Binary alloy on the hcp lattice, with V₁, V₁′, V₂ and W

The infinite hcp lattice consists of the integer points (x, y, z) with x − y ≡ 0 mod 3 for even z and x − y ≡ 1 mod 3 for odd z, with metric R² = x² + xy + y² + 2z². Each site has an occupation n = 0 or 1, and H = Σ V nᵢnⱼ + Σ W nᵢnⱼnₖ, counting each pair once, with couplings labelled by symmetry class. A solute atom has n = 1, and a host atom n = 0. W acts on every image of the right triangle (0,0,0), (1,1,0), (0,2,1) (12 per site).

class | R² | example | pairs per site
1 | 3 | (0,0,0) to (1,1,0), Δz = 0 | 3
1′ | 3 | (0,0,0) to (1,0,1), Δz = ±1 | 3
2 | 6 | (0,0,0) to (0,2,1) | 3

Bound the least energy per site E₀ at each concentration θ from 0 to 1, for (V₁, V₁′, V₂, W) = (5, 3, 1, −1), (8, 2, 1, −1), (12, 13, 5, −3), (8, 2, 1, 1) and (3, 2, 1, −1).

With spatial averages θ = ⟨n⟩, P = ⟨nᵢnⱼ⟩ and T = ⟨nᵢnⱼnₖ⟩, the energy per site is E = 3V₁P₁ + 3V₁′P₁′ + 3V₂P₂ + 12WT. An inequality that holds in every state of a small cluster can be averaged over all the cluster's symmetry images. That makes it a linear constraint on these moments in any configuration, periodic or not. Below, a, b, c, … are the values on a cluster's sites, in order, and brackets give the classes of their pairs. Coexisting domains of two structures attain the chord between their points (θ, E). Kanamori's method proves a chord to be E₀ by writing E minus the chord as a sum of nonnegative terms.

For (5, 3, 1, −1), E = 15P₁ + 9P₁′ + 3P₂ − 12T. A search of periodic cells suggests these structures, with moments (θ, P₁, P₁′, P₂, T):
I: the pure host; (0, 0, 0, 0, 0); E = 0
II: solute atoms only where 2x + 3z ≡ 1 mod 6 (6-site cell, space group P-62m); (1/6, 0, 0, 0, 0); E = 0
III: solute atoms only where y + 2z ≡ 0 mod 4 (8-site cell, space group Pmmn); (1/4, 0, 0, 1/6, 0); E = 1/2
IV: solute atoms only where x + y ≡ 0 mod 3 (6-site cell, space group Cmcm); (1/3, 0, 1/9, 1/9, 0); E = 4/3
V: solute atoms only where x + y ≡ 0 mod 2 (4-site cell, B19 order); (1/2, 1/6, 1/6, 1/2, 1/6); E = 7/2
VI: host atoms only at (0,0,0), (0,2,1), with periods (0,0,2), (2,2,0), (−2,4,0) (8-site cell, D0₁₉ order); (3/4, 1/2, 1/2, 3/4, 1/2); E = 33/4
VII: the pure solute; (1, 1, 1, 1, 1); E = 15

On the right triangle a (0,0,0), b (1,1,0), c (0,2,1) [ab in class 1; abc in T], L₁ = ⟨ab(1−c)⟩ = P₁ − T ≥ 0.
Chord I–II is exact, as E = 12L₁ + 3P₁ + 9P₁′ + 3P₂ ≥ 0.
On the regular octahedron a (0,0,0), b (1,1,0), c (−1,2,0), d (1,0,1), e (−1,1,1), f (0,2,1), add these lines, whose means follow the arrows:
  −4(a + b + c + d + e + f) → −24θ
  4(ab + ac + bc + de + df + ef) → 24P₁
  4(ad + ae + bd + bf + ce + cf) → 24P₁′
  4(af + be + cd) → 12P₂
  −3(abe + abf + acd + acf + adf + aef + bcd + bce + bde + bef + cde + cdf) → −36T
Over 2⁶ states the least sum is −4, so L₂ = 1 − 6θ + 6P₁ + 6P₁′ + 3P₂ − 9T ≥ 0.
Chord II–III is exact, as E − (6θ − 1) = 3L₁ + L₂ + 6P₁ + 3P₁′ ≥ 0.
On the regular tetrahedron a (2,−1,0), b (0,0,0), c (1,1,0), d (1,0,1) [ab, ac, bc in class 1; ad, bd, cd in 1′], the integer N = a+b+c+d has ⟨N⟩ = 4θ and ⟨N²⟩ = 4θ + 6P₁ + 6P₁′, so (N−1)(N−2) ≥ 0 gives L₃ = 1 − 4θ + 3P₁ + 3P₁′ ≥ 0.
Chord III–IV is exact, as E − (10θ − 2) = 3L₁ + L₂ + L₃ + 3P₁ ≥ 0.
On (0,0,0), (1,1,0), (−1,2,0) [all pairs in class 1], (a+b+c−1)(a+b+c−2) ≥ 0 gives L₄ = 1 − 3θ + 3P₁ ≥ 0.
Chord IV–V is exact, as E − (13θ − 3) = 3L₁ + L₂ + L₃ + L₄ ≥ 0.
On (0,0,0), (1,1,0), (0,2,1) [bc in 1′; ac in 2; abc in T], L₅ = ⟨c(1−a)(1−b)⟩ = θ − P₁′ − P₂ + T ≥ 0.
On the octahedron a (2,−1,0), b (0,0,0), c (1,1,0), d (1,0,1), e (2,1,1), f (0,2,1), add:
  −3(a + b + e + f) − 4(c + d) → −20θ
  2(ac + bc + de + df) + ab + ef → 10P₁
  2(ad + bd + cd + ce + cf) → 10P₁′
  2(ae + bf) → 4P₂
  −2(ace + ade + bcf + bdf) → −8T
Over 2⁶ states the least sum is −6, so L₆ = 3 − 10θ + 5P₁ + 5P₁′ + 2P₂ − 4T ≥ 0.
Chord V–VI is exact, as E − (19θ − 6) = 5L₁ + L₅ + 2L₆ ≥ 0.
On (0,0,0), (1,0,1) [in class 1′], L₇ = ⟨(1−a)(1−b)⟩ = 1 − 2θ + P₁′ ≥ 0.
On (0,0,0), (1,1,0), (0,2,1) [ab in 1; bc in 1′; ac in 2; abc in T], L₈ = ⟨(1−a)(1−b)(1−c)⟩ = 1 − 3θ + P₁ + P₁′ + P₂ − T ≥ 0.
Chord VI–VII is exact, as E − (27θ − 12) = 9L₁ + 3L₅ + 6L₇ + 6L₈ ≥ 0.

The formation energies E − 15θ are −5/2 (II), −13/4 (III), −11/3 (IV), −4 (V) and −3 (VI). A linear program at fixed θ also bounds E₀, starting from the range that the one-site moment leaves each term alone (Fréchet's inequalities). The table gives its bound at the θ of II, III, IV, V and VI as larger clusters are admitted, and the worst gap there, relative to the 15/8 by which VI beats a random arrangement with the same θ, which has E = 81/8.

θ | 1/6 | 1/4 | 1/3 | 1/2 | 3/4 | gap
each term alone (Fréchet) | −2 | −3 | −4 | −6 | 9/2 | 507%
plus L on ≤ 3 sites | 0 | 0 | 0 | 2 | 33/4 | 80%
plus L on ≤ 4 sites | 0 | 0 | 1/3 | 5/2 | 33/4 | 53%
plus L on ≤ 6 sites | 0 | 1/2 | 4/3 | 7/2 | 33/4 | 0

For (8, 2, 1, −1), E = 24P₁ + 6P₁′ + 3P₂ − 12T. The candidates are:
I: θ = 0, E = 0
II: θ = 1/6, E = 0
IV: θ = 1/3, E = 1
V: θ = 1/2, E = 9/2
VI: θ = 3/4, E = 45/4
VII: θ = 1, E = 21

Chord I–II is exact, as E = 12L₁ + 12P₁ + 6P₁′ + 3P₂ ≥ 0.
Chord II–IV is exact, as E − (6θ − 1) = 3L₁ + L₂ + 15P₁ ≥ 0.
Chord IV–V is exact, as E − (21θ − 6) = 3L₁ + L₂ + 5L₄ ≥ 0.
On a (1,−2,0), b (2,−1,0), c (0,0,0), d (3,0,0), e (1,1,0), f (−1,2,0), g (1,0,1), add:
  −(a + d + f) − 2(b + c + e + g) → −11θ
  ab + ac + bc + bd + be + ce + cf + de + ef → 9P₁
  bg + cg + eg → 3P₁′
  ag + dg + fg → 3P₂
  −(abg + acg + bdg + cfg + deg + efg) → −6T
Over 2⁷ states the least sum is −3, so L₉ = 3 − 11θ + 9P₁ + 3P₁′ + 3P₂ − 6T ≥ 0.
Chord V–VI is exact, as E − (27θ − 9) = L₁ + 5L₅ + L₆ + 2L₉ ≥ 0.
Chord VI–VII is exact, as E − (39θ − 18) = 9L₁ + 12L₅ + 3L₇ + 15L₈ ≥ 0.
The formation energies E − 21θ are −7/2 (II), −6 (IV), −6 (V) and −9/2 (VI).

For (12, 13, 5, −3), E = 36P₁ + 39P₁′ + 15P₂ − 36T. The candidates are:
I: θ = 0, E = 0
II: θ = 1/6, E = 0
III: θ = 1/4, E = 5/2
VIII: solute atoms only where x − y ≡ 0, 4 mod 9 (6-site cell, space group Cmcm); (1/3, 1/9, 0, 1/9, 0); E = 17/3
V: θ = 1/2, E = 14
VI: θ = 3/4, E = 123/4
VII: θ = 1, E = 54

Chord I–II is exact, as E = 36L₁ + 39P₁′ + 15P₂ ≥ 0.
Chord II–III is exact, as E − (30θ − 5) = 5L₂ + 6P₁ + 9P₁′ + 9T ≥ 0.
Chord III–VIII is exact, as E − (38θ − 7) = 5L₂ + 2L₃ + 3P₁′ + 9T ≥ 0.
On the tetrahedron a (0,0,0), b (1,1,0), c (1,0,1), d (0,2,1) [ab, cd in 1; ac, bc, bd in 1′; ad in 2; abd, acd in T], L₁₀ = ⟨abc + bcd(1−a) + (1−a)(1−b)(1−c)(1−d)⟩ = 1 − 4θ + 2P₁ + 3P₁′ + P₂ − 2T ≥ 0.
On a (0,0,0), b (1,1,0), c (−1,2,0), d (1,0,1), e (0,2,1), add:
  −2(a + b + c + d + e) → −10θ
  2(ab + ac + bc + de) → 8P₁
  2(ad + bd + be + ce) → 8P₁′
  2(ae + cd) → 4P₂
  −(acd + ace) − 2(abe + ade + bcd + cde) → −10T
Over 2⁵ states the least sum is −2, so L₁₁ = 1 − 5θ + 4P₁ + 4P₁′ + 2P₂ − 5T ≥ 0.
Chord VIII–V is exact, as E − (50θ − 11) = 2L₃ + 3L₁₀ + 6L₁₁ ≥ 0.
On (0,0,0), (1,1,0), (0,2,1) [ab in 1; ac in 2; abc in T], L₁₂ = ⟨a(1−b)(1−c)⟩ = θ − P₁ − P₂ + T ≥ 0.
On a (2,−1,0), b (0,0,0), c (3,0,0), d (1,1,0), e (2,2,0), f (1,0,1), g (2,1,1), k (0,2,1), add:
  −(a + c) − 2(b + e) − 4(d + f + g + k) → −22θ
  2(bd + de + fg + fk + gk) + ad + cd → 12P₁
  2(bf + df + dg + dk + eg) + af + cg → 12P₁′
  2(bk + ek) + ag + cf → 6P₂
  −(adg + afg + cdf + cfg) − 2(bdk + bfk + dek + egk) → −12T
Over 2⁸ states the least sum is −6, so L₁₃ = 3 − 11θ + 6P₁ + 6P₁′ + 3P₂ − 6T ≥ 0.
Chord V–VI is exact, as E − (67θ − 39/2) = (3/2)L₁ + (9/2)L₁₂ + (13/2)L₁₃ ≥ 0.
Chord VI–VII is exact, as E − (93θ − 39) = 21L₁ + 24L₇ + 15L₈ ≥ 0.
The formation energies E − 54θ are −9 (II), −11 (III), −37/3 (VIII), −13 (V) and −39/4 (VI).

For (8, 2, 1, 1), E = 24P₁ + 6P₁′ + 3P₂ + 12T. The candidates are:
I: θ = 0, E = 0
II: θ = 1/6, E = 0
IV: θ = 1/3, E = 1
IX: solute atoms only where x + y + z ≡ 0 mod 2 (4-site cell, space group Pmmn); (1/2, 1/6, 1/3, 0, 0); E = 6
X: host atoms only where y ≡ 0 mod 3 (6-site cell, space group Cmcm); (2/3, 1/3, 4/9, 4/9, 2/9); E = 44/3
XI: host atoms only at (0,0,0), (1,3,1), with periods (0,0,2), (2,2,0), (−2,4,0) (8-site cell, space group Cmcm); (3/4, 1/2, 7/12, 1/2, 1/3); E = 21
XII: host atoms only where 2x + 3z ≡ 0 mod 6 (6-site cell, space group P-62m); (5/6, 2/3, 2/3, 2/3, 1/2); E = 28
VII: θ = 1, E = 45

Chord I–II is exact, as E = 24P₁ + 6P₁′ + 3P₂ + 12T ≥ 0.
Chord II–IV is exact, as E − (6θ − 1) = L₂ + 18P₁ + 21T ≥ 0.
On the regular octahedron a (0,0,0), b (1,1,0), c (−1,2,0), d (1,0,1), e (−1,1,1), f (0,2,1) [ab, ac, bc, de, df, ef in 1; ad, ae, bd, bf, ce, cf in 1′; af, be, cd in 2], N = a+b+c+d+e+f has ⟨N⟩ = 6θ and ⟨N²⟩ = 6θ + 12P₁ + 12P₁′ + 6P₂, so (N−2)(N−3) ≥ 0 gives L₁₄ = 1 − 4θ + 2P₁ + 2P₁′ + P₂ ≥ 0.
Chord IV–IX is exact, as E − (30θ − 9) = 6L₄ + 3L₁₄ + 12T ≥ 0.
On the sites of L₁₄, N = a+b+c+d+e+f has ⟨N⟩ = 6θ and ⟨N²⟩ = 6θ + 12P₁ + 12P₁′ + 6P₂, so (N−3)(N−4) ≥ 0 gives L₁₅ = 2 − 6θ + 2P₁ + 2P₁′ + P₂ ≥ 0.
On the sites of L₉, add:
  2g − (b + c + e) → −θ
  bc + be + ce → 3P₁
  −(bg + cg + eg) → −3P₁′
  −(ag + dg + fg) → −3P₂
  abg + acg + bdg + cfg + deg + efg → 6T
Over 2⁷ states the least sum is −1, so L₁₆ = 1 − θ + 3P₁ − 3P₁′ − 3P₂ + 6T ≥ 0.
On a (2,−1,0), b (0,0,0), c (3,0,0), d (1,1,0), e (−1,2,0), f (2,2,0), g (0,3,0), k (1,0,1), l (2,1,1), m (0,2,1), add:
  4d − 2(a + b + c + e + f + g) → −8θ
  2(ab + cf + eg + kl + km + lm) → 12P₁
  −(ak + bk + cl + em + fl + gm) − 4(dk + dl + dm) → −18P₁′
  −(al + bm + ck + ek + fm + gl) → −6P₂
  2(adl + bdm + cdk + dek + dfm + dgl) + ack + acl + bek + bem + fgl + fgm → 18T
Over 2¹⁰ states the least sum is −8, so L₁₇ = 4 − 4θ + 6P₁ − 9P₁′ − 3P₂ + 9T ≥ 0.
Chord IX–X is exact, as E − (52θ − 20) = (2/5)L₄ + (39/5)L₁₅ + (4/5)L₁₆ + (4/5)L₁₇ ≥ 0.
On the sites of L₁₄, N = a+b+c+d+e+f has ⟨N⟩ = 6θ and ⟨N²⟩ = 6θ + 12P₁ + 12P₁′ + 6P₂, so (N−4)(N−5) ≥ 0 gives L₁₈ = 10 − 24θ + 6P₁ + 6P₁′ + 3P₂ ≥ 0.
On a (0,0,0), b (1,1,0), c (−1,2,0), d (2,2,0), e (0,3,0), f (1,0,1), g (−1,1,1), k (2,1,1), l (0,2,1), m (1,3,1), add:
  a + b + d + g + l + m → 6θ
  ce + fk − (ac + de + fg + km) → −2P₁
  −(af + ag + bf + bk + cg + cl + dk + dm + el + em) → −10P₁′
  −(cf + ek) − 2(al + bg + bm + dl) → −10P₂
  abg + acf + acl + afl + agl + bcg + bdm + bem + bfg + bkm + cfg + dek + del + dkl + dlm + ekm → 16T
Over 2¹⁰ states the least sum is −2, so L₁₉ = 1 + 3θ − P₁ − 5P₁′ − 5P₂ + 8T ≥ 0.
Chord X–XI is exact, as E − (76θ − 36) = 2L₅ + 22L₈ + L₁₈ + 4L₁₉ ≥ 0.
On (0,0,0), (0,2,1) [in class 2], L₂₀ = ⟨(1−a)(1−b)⟩ = 1 − 2θ + P₂ ≥ 0.
Chord XI–XII is exact, as E − (84θ − 42) = 18L₅ + 6L₈ + 3L₁₈ + 6L₂₀ ≥ 0.
Chord XII–VII is exact, as E − (102θ − 57) = 36L₅ + 18L₇ + 24L₈ + 15L₂₀ ≥ 0.
The formation energies E − 45θ are −15/2 (II), −14 (IV), −33/2 (IX), −46/3 (X), −51/4 (XI) and −19/2 (XII).

For (3, 2, 1, −1), E = 9P₁ + 6P₁′ + 3P₂ − 12T. The candidates are:
I: θ = 0, E = 0
II: θ = 1/6, E = 0
V: θ = 1/2, E = 2
VI: θ = 3/4, E = 15/4
VII: θ = 1, E = 6

On (0,0,0), (1,1,0), (0,2,1) [bc in class 1′; abc in T], L₂₁ = ⟨bc(1−a)⟩ = P₁′ − T ≥ 0.
Chord I–II is exact, as E = 9L₁ + 3L₂₁ + 3P₁′ + 3P₂ ≥ 0.
Chord II–V is exact, as E − (6θ − 1) = 3L₁ + L₂ ≥ 0.
On the sites of L₁₇, add:
  −2(a + b + c + e + f + g) − 4(d + k + l + m) → −28θ
  2(ac + ad + bd + be + cd + de + df + dg + fg + kl + km + lm) → 24P₁
  2(ak + bk + cl + dk + dl + dm + em + fl + gm) → 18P₁′
  2(al + bm + ck + ek + fm + gl) → 12P₂
  −(ack + acl + bek + bem + fgl + fgm) − 2(adl + akl + bdm + bkm + cdk + ckl + dek + dfm + dgl + ekm + flm + glm) → −30T
Over 2¹⁰ states the least sum is −6, so L₂₂ = 3 − 14θ + 12P₁ + 9P₁′ + 6P₂ − 15T ≥ 0.
Chord V–VI is exact, as E − (7θ − 3/2) = 3L₁ + (3/2)L₂₁ + (1/2)L₂₂ ≥ 0.
Chord VI–VII is exact, as E − (9θ − 3) = 6L₁ + 3L₈ + 3L₂₁ ≥ 0.
The formation energies E − 6θ are −1 (II), −1 (V) and −3/4 (VI). At θ = 3/4 the linear program's bound, with Fréchet's inequalities always kept, drops from 15/4 to 27/8 without L₁ and 7/2 without L₂₁. No other single L matters there.

The searches whose results were kept took 2 s.